Raising a lower bound a few operators at a time: two N–H σ bonds and two lone pairs of triazene with the three bonds at N1 each 40° out of plane

Triazene (H₃N₃, SMILES NN=N, with its heavy atoms numbered from the left), with the three bonds at N1 each 40° out of plane. Bond lengths in Å: N1–H4 1.02; N1–H5 1.01. We keep 8 electrons in 6 atom-centred combinations of RHF/6-31G* orbitals, and freeze the other 16. They are 1 = sp(N1→H5), 2 = s(H5), 3 = sp(N1→H4), 4 = s(H4), 5 = sp(N2), 6 = sp(N1).

Let a_p and b_p remove an up and a down electron from orbital p, and E_pq = a_p†a_q + b_p†b_q. Then H = Σ h_pq E_pq + ½ Σ (pq|rs) (E_pq E_rs − δ_qr E_ps) is defined by these rounded integrals, with h_pq = h_qp and (pq|rs) = (qp|rs) = (rs|pq). Any others are set to zero. That can drop small repulsion integrals, apart from their mean field, which we add to h. With that and the rounding, this H is only a model of the active space. Energies are in millihartree.
h11 = −4269, h22 = −3069, h33 = −4254, h44 = −2979, h55 = −3255, h66 = −3957, h12 = −387, h13 = −153, h14 = −127, h15 = −51, h16 = −145, h23 = −129, h24 = −63, h25 = −59, h26 = −82, h34 = −377, h35 = 81, h36 = −115, h45 = 16, h46 = −96, h56 = 18
(11|11) = 882, (11|22) = 514, (11|33) = 737, (11|44) = 412, (11|55) = 335, (11|66) = 642, (22|22) = 817, (22|33) = 416, (22|44) = 333, (22|55) = 316, (22|66) = 365, (33|33) = 893, (33|44) = 510, (33|55) = 321, (33|66) = 644, (44|44) = 811, (44|55) = 267, (44|66) = 360, (55|55) = 791, (55|66) = 298, (66|66) = 733
(12|12) = 18, (13|13) = 68, (16|16) = 68, (26|26) = 11, (34|34) = 17, (36|36) = 67, (46|46) = 11
(11|13) = 33, (11|14) = 12, (11|16) = 63, (11|23) = 12, (11|24) = −8, (11|25) = −8, (11|34) = −19, (11|45) = −10, (11|46) = 16, (22|12) = 43, (22|13) = 32, (22|14) = 9, (22|16) = 35, (22|24) = −14, (22|25) = −18, (22|26) = −47, (22|36) = −14, (33|12) = −19, (33|13) = 32, (33|14) = 13, (33|23) = 13, (33|24) = −8, (33|26) = 17, (33|36) = 60, (33|45) = −15, (44|13) = 32, (44|14) = 9, (44|16) = −13, (44|23) = 9, (44|24) = −10, (44|34) = 37, (44|36) = 32, (44|45) = −28, (44|46) = −47, (55|15) = 8, (55|16) = −8, (55|26) = −8, (55|36) = −21, (55|45) = 11, (66|12) = −24, (66|13) = −30, (66|14) = 13, (66|16) = 14, (66|23) = 14, (66|26) = 31, (66|34) = −24, (66|36) = 9, (66|46) = 31
(12|13) = 9, (12|16) = 9, (13|26) = −9, (13|34) = 9, (13|46) = −9, (16|26) = −11, (16|36) = −23, (34|36) = 9, (36|46) = −11

E₀ is the lowest energy of this finite-basis H for 8 electrons with total spin 0. ⟨H⟩ is linear in the moments γ_pq = ⟨E_pq⟩ and Γ(pq|rs) = ⟨E_pq E_rs⟩ − δ_qr γ_ps, the spin-free one- and two-electron reduced density matrices (RDMs). As H is real, we can take the state to be real, with γ_pq = γ_qp and Γ(pq|rs) = Γ(rs|pq) = Γ(qp|sr). Minimizing ⟨H⟩ over all values of the moments that meet a chosen set of necessary conditions is a semidefinite program, and gives a lower bound (the variational 2-RDM method, or bootstrap).

Our operators are the excitations E_pq, the triplet excitations M_pq = √6 b_p†a_q, the singlet pairs S_pq = b_q a_p + b_p a_q, the triplet pairs T_pq = √6 a_q a_p, the hole pairs S† and T†, and c_p = √2 a_p and c†. The square roots only clear fractions. Averaging a state over all directions of its spin leaves γ and Γ unchanged, so we always do so, for trial states too. Then γ and Γ determine the averages of our operators' products. Normal ordering gives
⟨E_pq†E_rs⟩ = δ_pr γ_qs + Γ(qp|rs)
⟨M_pq†M_rs⟩ = 3δ_pr γ_qs − Γ(qp|rs) − 2Γ(qs|rp)
⟨S_pq†S_rs⟩ = Γ(pr|qs) + Γ(ps|qr)
⟨T_pq†T_rs⟩ = Γ(pr|qs) − Γ(ps|qr)
For holes, add 2δ_pq w_rs + 2δ_rs w_pq − δ_ps w_rq − δ_rq w_ps to each Γ(pq|rs), where w = δ − γ.

The N-representability conditions that we impose are:
- Sum rules, two for the number of electrons and one for the total spin: Σ γ_pp = 8, Σ_r Γ(pq|rr) = 7γ_pq and Σ_r Γ(pr|rq) = −2γ_pq.
- Box bounds: 0 ≤ γ_pp ≤ 2, 0 ≤ Γ(pp|qq) ≤ 4, and any other γ is within ±1 and Γ within ±2.
- ⟨A†A⟩ ≥ 0 for each single operator A above.
- The square O†O has ⟨O†O⟩ ≥ 0 for every real combination O of the operators in a chosen basis, so that their moment matrix ⟨A†B⟩ is positive semidefinite. It has a block for each type of operator, and the constant 1 counts as type E. Complete blocks give the P (S, T), Q (S†, T†) and G (E, M) conditions.

This H is small enough to diagonalize, so we do that first. To make a trial state, we take the main kets of the exact lowest state, and optimize and round their amplitudes. This trial state, which we don't normalize, gives an upper bound. In its kets, pq creates the singlet pair a_p†b_q† + a_q†b_p†, and pp creates a_p†b_p†.
ψ = 100|11 34 55 66⟩ + 97|11 33 55 66⟩ + 94|12 33 55 66⟩ + 89|12 34 55 66⟩ + 68|11 44 55 66⟩ + 60|22 33 55 66⟩ + 53|12 44 55 66⟩ + 50|22 34 55 66⟩ + 26|22 44 55 66⟩ + 11|11 33 45 66⟩ + 10|12 33 45 66⟩ − 9|11 35 44 66⟩ − 8|12 35 44 66⟩ − 6|13 22 55 66⟩ − 6|14 22 55 66⟩ − 6|15 22 33 66⟩ − 6|15 22 34 66⟩ + 6|22 33 45 66⟩ + 5|11 24 55 66⟩ + 5|11 25 33 66⟩ + 5|11 25 34 66⟩ − 4|11 22 33 55⟩ + 4|11 23 55 66⟩ + 4|11 25 44 66⟩ − 4|11 33 44 55⟩ + 4|13 24 55 66⟩ − 4|16 22 34 55⟩ − 4|22 35 44 66⟩ − 3|11 22 34 55⟩ − 3|11 36 44 55⟩ − 3|12 33 44 55⟩ − 3|12 36 44 55⟩ − 3|13 44 55 66⟩ − 3|15 22 44 66⟩ − 3|16 22 33 55⟩ − 3|16 22 44 55⟩ − 3|23 44 55 66⟩ − 2|11 22 44 55⟩ + 2|11 26 34 55⟩ + 2|11 26 44 55⟩ − 2|22 33 44 55⟩ − 2|22 36 44 55⟩ − 2|33 44 55 66⟩ + |12 33 46 55⟩ − |13 22 45 66⟩
Its energy is U ≈ −18484.422, and its correlation energy, counted from the determinant of its most occupied natural orbitals, is 40. The orbitals hold 1.26, 0.75, 1.21, 0.80, 1.98 and 2.00 electrons. By the gap we mean U minus the lower bound, and by a gain or loss a rise or fall of the lower bound. We also solve with complete blocks beforehand, and use that bound and E₀ to judge our progress and decide when to stop.

We start from 36 operators, and add 41 by a quick search that, after each solve, takes the candidate with the highest estimated gain per operator. That gives this basis:
Complete blocks: S, T
Block E: 1, E11, E12, E21, E22, E33, E63
Block M: M15, M25, M35, M45, M55, M65
Block S†: all but S24†, S25†, S35†, S45† and S55†
Block T†: all but T35†, T45† and T56†
The bound is then −18530.4.

At each step we look for single operators or small groups that would rule out the current minimizer, and shortlist them, mainly by cheap estimates that use ψ. We try each candidate by solving again, and keep the one that raises the bound most per operator. Those that we show or work through are picked afterwards: the winner, and a sample that favours large gains and violations. Choices are made before rounding, and ties or very near ties are broken arbitrarily. Gains, losses and computed bounds follow from the rounded gaps, so a very small gain or loss shows as zero. Moments, matrix entries, weights and other diagnostics are each rounded from unrounded values, so they can disagree in the last digits, or show as zero when small. Numbers are computed in floating point unless they are called proved. Proved bounds are rounded outwards, and the windows between them come from the printed numbers, as do percentages. By the minimizer we mean the optimal moments, taken near their analytic centre if they aren't unique.

The dual solution is a certificate: it writes ⟨H⟩ as the bound plus nonnegative terms, such as weighted squares. A term's slack is its value in ψ, so the slacks add up to the gap and show where the bound, or ψ, falls short. In a tight certificate, an operator's square can therefore have a large weight only if the operator nearly annihilates ψ. A certificate's split into squares isn't unique, so squares that we quote in different places can come from different splits. If a square averages to −v at the minimizer, forcing it up to zero should raise the bound by about kv²/2, where k is its stiffness. A new operator often gains more than that, since it allows other squares too. One extra solve gives the stiffness of every square: 1/k = gᵀ(∇²Φ)⁻¹g, where g is the gradient of that average with respect to the independent moments, and Φ = −μ Σ log det is the interior-point solver's barrier, summed over the blocks and scalar inequalities, at the central path's point with μ = gap/200.

Step 1. The gap is 46.0. We try 31 candidates, and show 9.
Terms with most slack, taking at most one from each block: the square of E11 − 0.82 E12 − 0.61 E22 − 0.83 + … with weight 146 has 4.4; the square of S34† + 0.95 S33† + 0.62 S66† + 0.61 S44† + … with weight 53 has 4.0.
The off-diagonal moments that lower the minimizer's energy most, relative to ψ, are Γ(33|45) = 0.53 (0.18 in ψ; coefficient −30 in ⟨H⟩, counting every term with this moment), γ35 = −0.15 (−0.10 in ψ; coefficient 162 in ⟨H⟩) and γ25 = 0.14 (0.07 in ψ; coefficient −118 in ⟨H⟩).
add | lowest eigenvector of the enlarged matrix | eigenvalue −v | eigenvector's square in ψ | k | kv²/2 | gain
E25, E51 | 0.7 E51 + 0.5 E63 − 0.4 E25 + 0.2 E11 + … | −0.31 | 0.17 | 2.4 | 0.1 | 1.0
E54 | 0.8 E54 − 0.5 E33 + 0.3 E22 + 0.2 E12 + … | −0.33 | 0.054 | 63 | 3.4 | 7.5
M34 | 0.6 M34 + 0.6 M35 + 0.5 M45 + 0.1 M25 + … | −0.41 | 0.32 | 11 | 0.9 | 1.0
M51 | 0.7 M51 + 0.4 M15 − 0.3 M35 + 0.3 M25 + … | −2.5 | 0.05 | 0.16 | 0.5 | 0.6
S25† | 0.7 S25† + 0.4 S13† − 0.3 S12† − 0.3 S11† + … | −0.53 | 0.007 | 38 | 5.3 | 5.2
S35† | 0.7 S35† + 0.4 S36† − 0.4 S44† − 0.3 S34† + … | −0.46 | 0.010 | 16 | 1.7 | 6.7
S45† | 0.7 S45† + 0.5 S66† + 0.3 S33† + 0.2 S13† + … | −0.52 | 0.004 | 8.3 | 1.1 | 8.4
S55† | 0.7 S55† − 0.3 S11† − 0.3 S12† + 0.3 S13† + … | −1.9 | 0.02 | 0.38 | 0.7 | 1.8
T56† | 0.7 T56† − 0.4 T23† − 0.4 T24† + 0.3 T46† + … | −1.5 | 0.01 | 0.20 | 0.2 | 7.8
We keep S45†, which puts a singlet pair into s(H4) and sp(N2). To see why S45† and S33† go together, note that S45†|12 33 45 66⟩ = −S33†|12 44 55 66⟩. These kets have amplitudes 10 and 53 in ψ, so they cancel in S45† + 0.19 S33†. Its square averages to 0.0016 in ψ, against 0.016 for S45† alone. The new certificate has S45† in the square of S45† + 0.18 S33† − 0.11 S44† − 0.1 S34† + …, with weight 67, and its cross terms with S45† supply −29 of the coefficient −56 of Γ(44|45) in ⟨H⟩.

Step 2. The gap is 37.6. We try 29 candidates, and show 13.
Slack in each block or other part of the certificate, leaving out any that rounds to zero: single operators 1.8, E 3.8, M 0.9, S 13.5, S† 8.0, T 6.6, T† 3.0.
(a) The minimizer has Γ(15|35) = −0.29 (0.00 in ψ; coefficient 0 in ⟨H⟩), γ11 = 1.25, γ55 = 1.98, Γ(11|55) = 2.49, Γ(15|51) = −1.24, Γ(33|55) = 2.40 and Γ(35|53) = −1.20. For O = M51 − 0.3 M35,
⟨O†O⟩ = [3γ11 − 2Γ(11|55) − Γ(15|51)] + 0.09[3γ55 − 2Γ(33|55) − Γ(35|53)] + 1.8Γ(15|35) = 0.01 + 0.21 − 0.52 = −0.30, against 0.24 in ψ.
Adding M51 would give the enlarged matrix the lowest eigenvalue −1.4, whose eigenvector's square has stiffness 0.15, which suggests a gain of 0.1. It gains 0.4. The new minimizer satisfies this square mainly by moving Γ(15|35) from −0.29 to −0.02.
(b) The minimizer has Γ(12|35) = −0.21 (−0.09 in ψ; coefficient 0 in ⟨H⟩) and Γ(15|32) = −0.06 (0.04 in ψ; coefficient 0 in ⟨H⟩). For A = S25†, B = S13† and C = S14†,
⟨A†A⟩ = 2 − γ22 − γ55 + Γ(22|55) + Γ(25|52) = 0.01
⟨A†B⟩ = Γ(12|35) + Γ(15|32) = −0.28, ⟨B†B⟩ = 2 − γ11 − γ33 + Γ(11|33) + Γ(13|31) = 0.20
⟨A†C⟩ = Γ(12|45) + Γ(15|42) = −0.16, ⟨B†C⟩ = −γ34 + Γ(11|34) + Γ(13|41) = −0.32, ⟨C†C⟩ = 2 − γ11 − γ44 + Γ(11|44) + Γ(14|41) = 0.52
So O = A + 0.9B + 0.5C has ⟨O†O⟩ = −0.65, against 0.009 in ψ.
Adding S25† would give eigenvalue −0.45 and stiffness 34, so we expect 3.4. It gains 4.9.
(c) The minimizer has Γ(33|45) = 0.48 (0.18 in ψ; coefficient −30 in ⟨H⟩), γ22 = 0.78, γ33 = 1.22, γ44 = 0.83, Γ(12|21) = 0.54, Γ(12|33) = 1.13, Γ(12|45) = 0.01, Γ(33|33) = 0.61 and Γ(45|54) = −0.80. For O = E54 − 0.4 E33 + 0.3 E12,
⟨O†O⟩ = [γ44 + Γ(45|54)] + 0.16[γ33 + Γ(33|33)] + 0.09[γ22 + Γ(12|21)] − 0.8Γ(33|45) + 0.6Γ(12|45) − 0.24Γ(12|33) = 0.03 + 0.29 + 0.12 − 0.38 + 0.01 − 0.27 = −0.20, against 0.078 in ψ.
Adding E54 would give eigenvalue −0.26 and stiffness 81, so we expect 2.7. It gains 7.2.
Gains from other candidates: E15, E25 and E54 → 7.5; E34 → 4.1; E53 → 2.0; E64 and E65 → 4.7; E65 → 1.3; S24† → 4.4; S35† → 5.4; S55† → 2.0; T35† → 4.8; T56† → 6.2.
We keep E54, which moves an electron from s(H4) to sp(N2). Since E54 puts an electron into the nearly full sp(N2), it nearly annihilates ψ, and its square averages to only 0.020 there. The new certificate has E54 in the square of E54 − 0.43 E11 − 0.28 E33 + 0.8 + …, with weight 53, and its cross terms with E54 supply all of the coefficient −30 of Γ(33|45) in ⟨H⟩.

Step 3. The gap is 30.4. We try 30 candidates, and show 9.
Off the diagonal, the energy is lowered most by γ25 = 0.13 (0.07 in ψ; coefficient −118 in ⟨H⟩), γ35 = −0.132 (−0.098 in ψ; coefficient 162 in ⟨H⟩) and γ16 = −0.003 (−0.022 in ψ; coefficient −290 in ⟨H⟩).
The minimizer has Γ(26|46) = −0.08 (0.00 in ψ; coefficient 0 in ⟨H⟩). For A = S23†, B = S24† and C = S66†,
⟨A†A⟩ = 2 − γ22 − γ33 + Γ(22|33) + Γ(23|32) = 0.53
⟨A†B⟩ = −γ34 + Γ(22|34) + Γ(23|42) = −0.65, ⟨B†B⟩ = 2 − γ22 − γ44 + Γ(22|44) + Γ(24|42) = 0.63
⟨A†C⟩ = 2Γ(26|36) = −0.02, ⟨B†C⟩ = 2Γ(26|46) = −0.17, ⟨C†C⟩ = 4 − 4γ66 + 2Γ(66|66) = 0.03
So O = A + B + C has ⟨O†O⟩ = −0.49, against 0.047 in ψ.
Adding S24† would give eigenvalue −0.24 and stiffness 40, so we expect 1.2. It gains 4.0.
Other candidates:
add | eigenvector | −v | in ψ | k | kv²/2 | gain
E15, E25 | 0.7 E54 − 0.6 E15 − 0.4 E25 − 0.1 E33 + … | −0.39 | 0.013 | 1.4 | 0.1 | 0.3
E34 | 0.6 E33 − 0.4 E34 − 0.4 E22 − 0.4 E12 + … | −0.029 | 0.012 | 6600 | 2.8 | 3.3
M51 | 0.7 M51 + 0.4 M35 + 0.4 M45 + 0.3 M15 + … | −1.7 | 0.04 | 0.072 | 0.1 | 0.0
M52 | 0.7 M52 + 0.4 M35 + 0.3 M45 + 0.3 M15 + … | −1.7 | 0.03 | 0.13 | 0.2 | 0.1
M56 | 0.7 M56 − 0.7 M65 + 0.2 M35 + 0.1 M45 + … | −2.9 | 0.04 | 0.035 | 0.1 | 0.1
S35† | 0.7 S35† − 0.5 S66† + 0.3 S13† + 0.2 S23† + … | −0.34 | 0.006 | 8.9 | 0.5 | 4.0
S55† | 0.7 S55† + 0.5 S66† − 0.2 S13† − 0.2 S12† + … | −2.4 | 0.01 | 0.11 | 0.3 | 0.9
T35† | 0.7 T35† − 0.3 T34† + 0.3 T46† + 0.2 T26† + … | −0.21 | 0.004 | 2.9 | 0.1 | 0.8
We keep S24†, which puts a singlet pair into s(H5) and s(H4). The operator S24† + 1.2 S23† puts an electron into the bonding combination of s(H4) and sp(N1→H4), φ4 + 1.2φ3 (where φ_p is orbital p), which already holds 1.98 electrons. So its square averages to only 0.035 in ψ, against 0.71 for S24† alone. The new certificate has S24† in the square of S24† + 0.76 S23† + 0.29 S46† + 0.12 S44† + 0.11 S22† + …, with weight 43, and its cross terms with S24† supply −40 of the coefficient −126 of γ24 in ⟨H⟩.

Step 4. The gap is 26.39. We try 31 candidates, and show 12.
Terms with most slack: the square of E11 − 0.89 E12 − 0.65 E22 − 0.8 + … with weight 140 has 3.4; the square of S44 − 0.9 S34 + 0.37 S33 + 0.32 S22 + … with weight 73 has 2.7; the square of S34† + 0.77 S44† + 0.71 S13† + 0.54 S14† + … with weight 55 has 2.1.
(a) The minimizer has Γ(34|56) = −0.11 (0.00 in ψ; coefficient 0 in ⟨H⟩) and Γ(34|53) = −0.23 (−0.17 in ψ; coefficient 0 in ⟨H⟩). For A = T35†, B = T34† and C = T46†,
⟨A†A⟩ = 6 − 3γ33 − 3γ55 + Γ(33|55) − Γ(35|53) = 0
⟨A†B⟩ = −3γ45 + Γ(33|45) − Γ(34|53) = 0.10, ⟨B†B⟩ = 6 − 3γ33 − 3γ44 + Γ(33|44) − Γ(34|43) = 0.03
⟨A†C⟩ = Γ(34|56) − Γ(36|54) = −0.12, ⟨B†C⟩ = 3γ36 + Γ(34|46) − Γ(36|44) = 0.03, ⟨C†C⟩ = 6 − 3γ44 − 3γ66 + Γ(44|66) − Γ(46|64) = 0.03
So O = A − 0.7B + 0.7C has ⟨O†O⟩ = −0.31, against 0.003 in ψ.
Adding T35† would give eigenvalue −0.22 and stiffness 2.1, so we expect 0.05. It gains 1.67.
(b) The minimizer has Γ(36|56) = 0.13 (0.00 in ψ; coefficient 0 in ⟨H⟩). For A = S35† and B = S66†,
⟨A†A⟩ = 2 − γ33 − γ55 + Γ(33|55) + Γ(35|53) = 0
⟨A†B⟩ = 2Γ(36|56) = 0.26, ⟨B†B⟩ = 4 − 4γ66 + 2Γ(66|66) = 0.02
So O = A − B has ⟨O†O⟩ = −0.50, against 0.022 in ψ.
Adding S35† would give eigenvalue −0.44 and stiffness 8.6, so we expect 0.83. It gains 4.07.
Gains from other candidates: E51 → 0.89; E52 → 2.37; E53 → 1.21; E56 → 0.23; M51 → 0.02; M52 → 0.15; M54 → 0.00; M56 → 0.26; S25† → 3.32; S55† → 1.20.
We keep S35†, which puts a singlet pair into sp(N1→H4) and sp(N2). Note that S35†|12 35 44 66⟩ = −S33†|12 44 55 66⟩. These kets have amplitudes −8 and 53 in ψ, so they cancel in S35† − 0.15 S33†. Its square averages to 0.0014 in ψ, against 0.011 for S35† alone. The new certificate has S35† in the square of S35† + 0.18 S45† − 0.15 S24† − 0.1 S33† + …, with weight 72, and its cross terms with S35† supply 28 of the coefficient 162 of γ35 in ⟨H⟩.

Step 5. The gap is 22.32. We try 30 candidates, and show 6.
Off the diagonal, the energy is lowered most by γ25 = 0.12 (0.07 in ψ; coefficient −118 in ⟨H⟩), γ16 = −0.002 (−0.022 in ψ; coefficient −290 in ⟨H⟩), γ35 = −0.124 (−0.098 in ψ; coefficient 162 in ⟨H⟩) and γ36 = −0.005 (−0.015 in ψ; coefficient −230 in ⟨H⟩).
The minimizer has Γ(45|66) = 0.19 (0.23 in ψ; coefficient 0 in ⟨H⟩) and Γ(12|45) = 0.123 (0.113 in ψ; coefficient 0 in ⟨H⟩). For A = E54, B = E12, C = E22 and D = E66,
⟨A†A⟩ = γ44 + Γ(45|54) = 0.030
⟨A†B⟩ = Γ(12|45) = 0.123, ⟨B†B⟩ = γ22 + Γ(12|21) = 1.298
⟨A†C⟩ = Γ(22|45) = 0.090, ⟨B†C⟩ = Γ(12|22) = 0.314, ⟨C†C⟩ = γ22 + Γ(22|22) = 0.961
⟨A†D⟩ = Γ(45|66) = 0.189, ⟨B†D⟩ = Γ(12|66) = 1.854, ⟨C†D⟩ = Γ(22|66) = 1.509, ⟨D†D⟩ = γ66 + Γ(66|66) = 3.951
So O = A − 0.7B − 0.7C + 0.58D has ⟨O†O⟩ = −0.036, against 0.025 in ψ.
Adding E66 would give eigenvalue −0.023 and stiffness 2000, so we expect 0.53. It gains 1.21.
Other candidates:
add | eigenvector | −v | in ψ | k | kv²/2 | gain
M53 | 0.7 M53 + 0.6 M55 − 0.2 M65 + 0.2 M35 + … | −0.081 | 0.026 | 0.12 | <0.01 | 0.47
M56 | 0.7 M56 − 0.7 M65 − 0.1 M15 − 0.09 M25 + … | −0.47 | 0.031 | 0.020 | <0.01 | 0.01
S25† | 0.7 S25† + 0.7 S66† + 0.1 S16† + 0.09 S56† + … | −0.28 | 0.008 | 5.2 | 0.20 | 2.87
T56† | 0.7 T56† + 0.4 T16† − 0.3 T23† + 0.3 T14† + … | −0.27 | 0.009 | 0.31 | 0.01 | 1.24
c2†, c3†, c5† | c5† − 0.1 c3† + 0.09 c2† | −0.011 | 0.0034 | 29000 | 1.8 | 2.27
We keep S25†, which puts a singlet pair into s(H5) and sp(N2). Note that S25†|11 33 45 66⟩ = S14†|12 33 55 66⟩. These kets have amplitudes 11 and 94 in ψ, so they cancel in S25† − 0.12 S14†. Its square averages to 0.0046 in ψ, against 0.011 for S25† alone. The new certificate has S25† in the square of S25† + 0.16 S56† − 0.15 S14† + 0.07 S22† + …, with weight 92, and its cross terms with S25† supply −26 of the coefficient −118 of γ25 in ⟨H⟩.

Step 6. The gap is 19.45. We try 30 candidates, and show 10.
Terms with most slack: the square of S13† − 0.58 S24† + 0.5 S14† − 0.49 S23† + … with weight 77 has 2.5; the square of E11 − 0.92 E12 − 0.69 E22 − 0.71 + … with weight 158 has 2.5; the square of S34 − 0.92 S14 − 0.8 S33 + 0.71 S13 + … with weight 43 has 2.2.
add | eigenvector | −v | in ψ | k | kv²/2 | gain
E13 | 0.9 E54 + 0.3 E13 + 0.2 E63 − 0.2 E33 + … | −0.032 | 0.045 | 8.0 | <0.01 | 0.05
E34 | 0.5 E33 − 0.4 E34 + 0.4 E11 − 0.4 + … | −0.017 | 0.0088 | 2500 | 0.36 | 1.76
E43 | 0.7 E54 − 0.5 E33 − 0.3 E43 + 0.3 + … | −0.018 | 0.0083 | 3900 | 0.63 | 1.19
E64 | 0.7 E64 − 0.6 E54 − 0.3 E22 + 0.2 E33 + … | −0.039 | 0.0049 | 6.3 | <0.01 | 0.56
M52 | 0.7 M52 + 0.4 M15 − 0.4 M55 + 0.3 M25 + … | −0.088 | 0.033 | 0.067 | <0.01 | 0.20
M64 | 0.7 M64 − 0.5 M65 + 0.5 M55 + 0.04 M45 + … | −0.013 | 0.0056 | 710 | 0.06 | 0.09
M66 | 0.8 M66 + 0.5 M15 + 0.4 M25 − 0.07 M55 + … | −0.12 | 0.027 | 0.36 | <0.01 | 0.00
S55† | 0.7 S55† − 0.4 S33† − 0.3 S34† − 0.2 S14† + … | −0.20 | 0.010 | 0.069 | <0.01 | 2.24
T35† | 0.7 T35† + 0.4 T13† + 0.4 T14† − 0.2 T36† + … | −0.30 | 0.004 | 0.16 | 0.01 | 1.41
T56† | 0.7 T56† + 0.6 T16† + 0.2 T26† + 0.1 T14† + … | −0.37 | 0.007 | 0.11 | 0.01 | 1.11
We keep S55†, which puts a singlet pair into sp(N2). Since S55† puts an electron into the nearly full sp(N2), it nearly annihilates ψ, and its square averages to about 0 there. The new certificate has S55† in the square of S55† + 0.08 S25† + 0.07 S15† − 0.05 S35† + …, with weight 296, and its cross terms with S55† supply −95 of the coefficient −118 of γ25 in ⟨H⟩.

Step 7. The gap is 17.21. We try 30 candidates, and show 9.
(a) The minimizer has Γ(33|45) = 0.212 (0.183 in ψ; coefficient −30 in ⟨H⟩). For A = E54, B = E33, C = E34 and D = 1,
⟨A†A⟩ = γ44 + Γ(45|54) = 0.0281
⟨A†B⟩ = Γ(33|45) = 0.2124, ⟨B†B⟩ = γ33 + Γ(33|33) = 1.816
⟨A†C⟩ = Γ(34|45) = 0.1774, ⟨B†C⟩ = γ34 + Γ(33|34) = 1.5440, ⟨C†C⟩ = γ44 + Γ(34|43) = 1.387
⟨A†D⟩ = γ45 = 0.1167, ⟨B†D⟩ = γ33 = 1.207, ⟨C†D⟩ = γ34 = 0.943, ⟨D†D⟩ = 1
So O = A − 0.5B + 0.3C + 0.2D has ⟨O†O⟩ = −0.0038, against 0.010 in ψ.
Adding E34 would give eigenvalue −0.020 and stiffness 4800, so we expect 1.0. It gains 1.83.
(b) The minimizer has Γ(14|45) = −0.09 (0.02 in ψ; coefficient 0 in ⟨H⟩) and Γ(15|44) = 0.06 (−0.04 in ψ; coefficient 0 in ⟨H⟩). For A = T45†, B = T13† and C = T14†,
⟨A†A⟩ = 6 − 3γ44 − 3γ55 + Γ(44|55) − Γ(45|54) = 0
⟨A†B⟩ = Γ(14|35) − Γ(15|34) = −0.04, ⟨B†B⟩ = 6 − 3γ11 − 3γ33 + Γ(11|33) − Γ(13|31) = 0.81
⟨A†C⟩ = 3γ15 + Γ(14|45) − Γ(15|44) = −0.37, ⟨B†C⟩ = −3γ34 + Γ(11|34) − Γ(13|41) = −1.00, ⟨C†C⟩ = 6 − 3γ11 − 3γ44 + Γ(11|44) − Γ(14|41) = 1.39
So O = A + 0.6B + 0.6C has ⟨O†O⟩ = −0.42, against 0.017 in ψ.
Adding T45† would give eigenvalue −0.31 and stiffness 0.18, so we expect 0.01. It gains 1.59.
Gains from other candidates: E43 → 1.04; E55 → 0.04; E61 → 0.61; E61 and E65 → 0.61; M13 and M14 → 0.23; T35† → 1.01; T56† → 0.85.
We keep E34, which moves an electron from s(H4) to sp(N1→H4). The operator E34 − 0.8 E33 takes an electron from the antibonding combination of s(H4) and sp(N1→H4), φ4 − 0.8φ3, which holds only 0.04 electrons. So its square averages to only 0.061 in ψ, against 1.4 for E34 alone. The new certificate has E34 in the square of E63 − 0.91 E11 − 0.71 E33 + 0.43 E34 + 1.16 + …, with weight 50.

Step 8. The gap is 15.38. We try 31 candidates.
Slack by part: single operators 0.5, E 2.2, S 2.9, S† 7.3, T 0.5, T† 2.0.
Off the diagonal, the energy is lowered most by γ16 = −0.005 (−0.022 in ψ; coefficient −290 in ⟨H⟩), γ25 = 0.091 (0.069 in ψ; coefficient −118 in ⟨H⟩) and Γ(26|33) = −0.02 (0.03 in ψ; coefficient 34 in ⟨H⟩).
As a check, we then solve for each operator not yet in block E, with these gains: E13 → 0.21; E14 → 0.00; E15 → 0.00; E16 → 0.71; E23 → 0.12; E24 → 0.06; E25 → 0.00; E26 → 0.63; E31 → 0.01; E32 → 0.00; E35 → 0.22; E36 → 0.18; E41 → 0.05; E42 → 0.01; E43 → 1.74; E44 → 1.13; E45 → 0.25; E46 → 0.19; E51 → 0.03; E52 → 0.23; E53 → 0.07; E55 → 0.57; E56 → 0.15; E61 → 0.81; E62 → 0.68; E64 → 0.00; E65 → 0.26; E66 → 0.42.
The best of these is also the best of our candidates. We keep E43, which moves an electron from sp(N1→H4) to s(H4).

Step 9. The gap is 13.64. We try 30 candidates, and show 9.
(a) The minimizer has Γ(15|66) = −0.20 (−0.10 in ψ; coefficient 0 in ⟨H⟩) and Γ(16|65) = 0.14 (0.05 in ψ; coefficient 0 in ⟨H⟩). For A = T16† and B = T56†,
⟨A†A⟩ = 6 − 3γ11 − 3γ66 + Γ(11|66) − Γ(16|61) = 0.00
⟨A†B⟩ = −3γ15 + Γ(15|66) − Γ(16|65) = −0.17, ⟨B†B⟩ = 6 − 3γ55 − 3γ66 + Γ(55|66) − Γ(56|65) = 0
So O = A + B has ⟨O†O⟩ = −0.34, against 0.002 in ψ.
Adding T56† would give eigenvalue −0.25 and stiffness 0.092, so we expect less than 0.01. It gains 0.25.
(b) The minimizer has Γ(33|44) = 0.63 (0.59 in ψ). For A = E33, B = E34, C = E44 and D = E43,
⟨A†A⟩ = γ33 + Γ(33|33) = 1.829
⟨A†B⟩ = γ34 + Γ(33|34) = 1.5411, ⟨B†B⟩ = γ44 + Γ(34|43) = 1.377
⟨A†C⟩ = Γ(33|44) = 0.6294, ⟨B†C⟩ = Γ(34|44) = 0.3495, ⟨C†C⟩ = γ44 + Γ(44|44) = 1.025
⟨A†D⟩ = Γ(33|34) = 0.598, ⟨B†D⟩ = Γ(34|34) = 0.345, ⟨C†D⟩ = γ34 + Γ(34|44) = 1.292, ⟨D†D⟩ = γ33 + Γ(34|43) = 1.777
So O = A − B − C + 0.6D has ⟨O†O⟩ = −0.018, against 0.020 in ψ.
Adding E44 would give eigenvalue −0.013 and stiffness 19000, so we expect 1.6. It gains 2.70.
Gains from other candidates: E14 and E24 → 0.12; E44, E51 and E66 → 2.78; E61 → 0.47; M61 → 0.00; M62 → 0.00; T35† → 0.23; T45† → 0.47.
We keep E44, which counts the electrons in s(H4). The operator E44 − 0.8 E43 takes an electron from the antibonding combination of s(H4) and sp(N1→H4), φ4 − 0.8φ3, which holds only 0.04 electrons. So its square averages to only 0.070 in ψ, against 1.0 for E44 alone. The new certificate has E44 in the square of E34 + 0.96 E44 − 0.92 E33 − 0.52 E43 + …, with weight 115, and its cross terms with E44 supply −115 of the coefficient −754 of γ34 in ⟨H⟩.

In tables, O combines the new operators, and perhaps some already in the basis, so that its square has a negative average at the minimizer.

Steps 10 to 13, showing only what we keep:
step | gap | add | O | ⟨O†O⟩ | in ψ | gain
10 | 10.94 | T45† | T45† + 0.6 T13† + 0.6 T14† | −0.37 | 0.017 | 1.13
11 | 9.81 | E16 | E54 − 0.1 E16 − 0.1 E34 | −0.0054 | 0.0092 | 0.72
12 | 9.09 | E46 | E44 + 0.98 E34 − 0.84 E33 − 0.53 E43 − 0.17 E11 − 0.05 E46 | −0.0017 | 0.0044 | 0.38
13 | 8.71 | E62 | E62 + 0.4 E33 − 0.33 E34 − 0.1 E16 − 0.2 | −0.0065 | 0.0091 | 0.39

Step 14. The gap is 8.32. We try 32 candidates, and show 7.
Slack by part: E 1.1, S 1.5, S† 4.5, T 0.3, T† 0.9.
Terms with most slack: the square of S13† + 0.26 S23† − 0.26 S24† + 0.15 S12† + … with weight 115 has 1.6; the square of S13 − 0.7 S23 − 0.68 S14 + 0.49 S24 + … with weight 42 has 0.9.
Off the diagonal, the energy is lowered most by Γ(13|31) = −0.81 (−0.76 in ψ; coefficient 68 in ⟨H⟩), γ14 = −0.006 (−0.014 in ψ; coefficient −254 in ⟨H⟩) and γ46 = 0.027 (0.021 in ψ; coefficient −192 in ⟨H⟩).
Gains from some candidates: E36 → 0.06; E36 and E52 → 0.06; E55 → 0.18; E61 → 0.08; M63 → 0.00; T35† → 0.21; T56† → 0.17.
A larger group can help where its members can't. So when progress is slow, we may also add many of a block's operators at once, and repeatedly drop those that the certificate needs least. Of the groups along the way that are small enough for one step (never over 14) and keep over 15% of the gain that the pruning starts with, we take the one that gains most per operator. Blocks that are hardly violated or lack fewer than four operators are left out. A dash means that the operators added gain too little to be worth pruning, or that pruning left no such group.
block | lowest eigenvalue if complete | missing operators | gain from all | group left by pruning | its gain | per operator
E | −0.072 | 23 | 2.55 | E13, E14, E23, E24, E25, E31, E32, E41, E42, E64 | 1.71 | 0.17
M | −0.074 | 30 | 3.49 | M12, M33, M34, M43 | 0.94 | 0.24
We keep M12, M33, M34 and M43.

Steps 15 to 18, showing only what we keep:
step | gap | add | O | ⟨O†O⟩ | in ψ | gain
15 | 7.38 | T35† | T16† + T35† | −1.4 | <0.01 | 0.29
16 | 7.09 | T56† | T56† − 0.7 T13† − 0.6 T23† | −0.27 | 0.029 | 0.37
17 | 6.72 | E64 | E64 − 0.9 E62 − 0.3 E63 + 0.05 E16 + 0.05 E46 | −0.0023 | 0.0028 | 0.21
18 | 6.51 | M46 | M33 − M34 + 0.39 M43 − 0.2 M12 + 0.08 M35 − 0.04 M46 | −0.0041 | 0.020 | 0.23

At step 17 we also tried adding many operators at once and pruning them, but got no better small group. With 21 operators added, the bound is −18490.70 and the gap is 6.28. We stop here to keep the program small.

To judge what completing one block would gain, we can add up kv²/2 over the negative eigenvectors that it would have at the last minimizer:
block | lowest eigenvalue | Σ kv²/2 | gain
E | −0.016 | 1.3 | 2.48
M | −0.027 | 1.1 | 1.50
Completing every block, which gives all of P, Q and G, would leave a gap of 2.514. Adding the T1 and T2 conditions as well, ⟨O†O + OO†⟩ ≥ 0 for every cubic O, would leave 0.909.

To see which of the first 17 choices still matter, we take each out of the final basis in turn:
operators | gain when added | loss if removed now
S45† | 8.4 | 0.85
E54 | 7.2 | 0.04
S24† | 4.0 | 1.01
S35† | 4.07 | 0.55
S25† | 2.87 | 1.92
S55† | 2.24 | 0.40
E34 | 1.83 | 3.49
E43 | 1.74 | 2.81
E44 | 2.70 | 2.42
T45† | 1.13 | 0.67
E16 | 0.72 | 0.48
E46 | 0.38 | 0.57
E62 | 0.39 | 0.47
M12, M33, M34, M43 | 0.94 | 1.25
T35† | 0.29 | 0.51
T56† | 0.37 | 0.36
E64 | 0.21 | 0.25

The sum-of-squares certificate for the conditions that we chose, rounded to rational numbers and verified in exact arithmetic, proves E₀ ≥ −18490.71. These are some of its main squares:
weight | operator | slack
178 | S36† + 0.4 S33† + 0.28 S34† + 0.22 S13† + … | 0.2
145 | E12 + 0.95 E22 − 0.83 E11 − 0.51 E21 + … | 0.5
132 | E34 + 0.96 E44 − 0.89 E33 − 0.54 E43 + … | 0.5
62 | S22 − 0.94 S12 + 0.32 S11 − 0.18 S26 + … | 0.3
46 | M33 − 0.92 M34 + 0.61 M55 + 0.42 M43 + … | 0.6
44 | S34 − 0.63 S44 − 0.59 S33 + 0.15 S13 + … | 0.2

With the trial state, we have proved −18490.71 ≤ E₀ ≤ −18484.42, a window of 6.29, or 16% of ψ's correlation energy. Our earlier diagonalization gave E₀ ≈ −18485.32, so the lower bound is off by 5.39 and the upper by 0.90.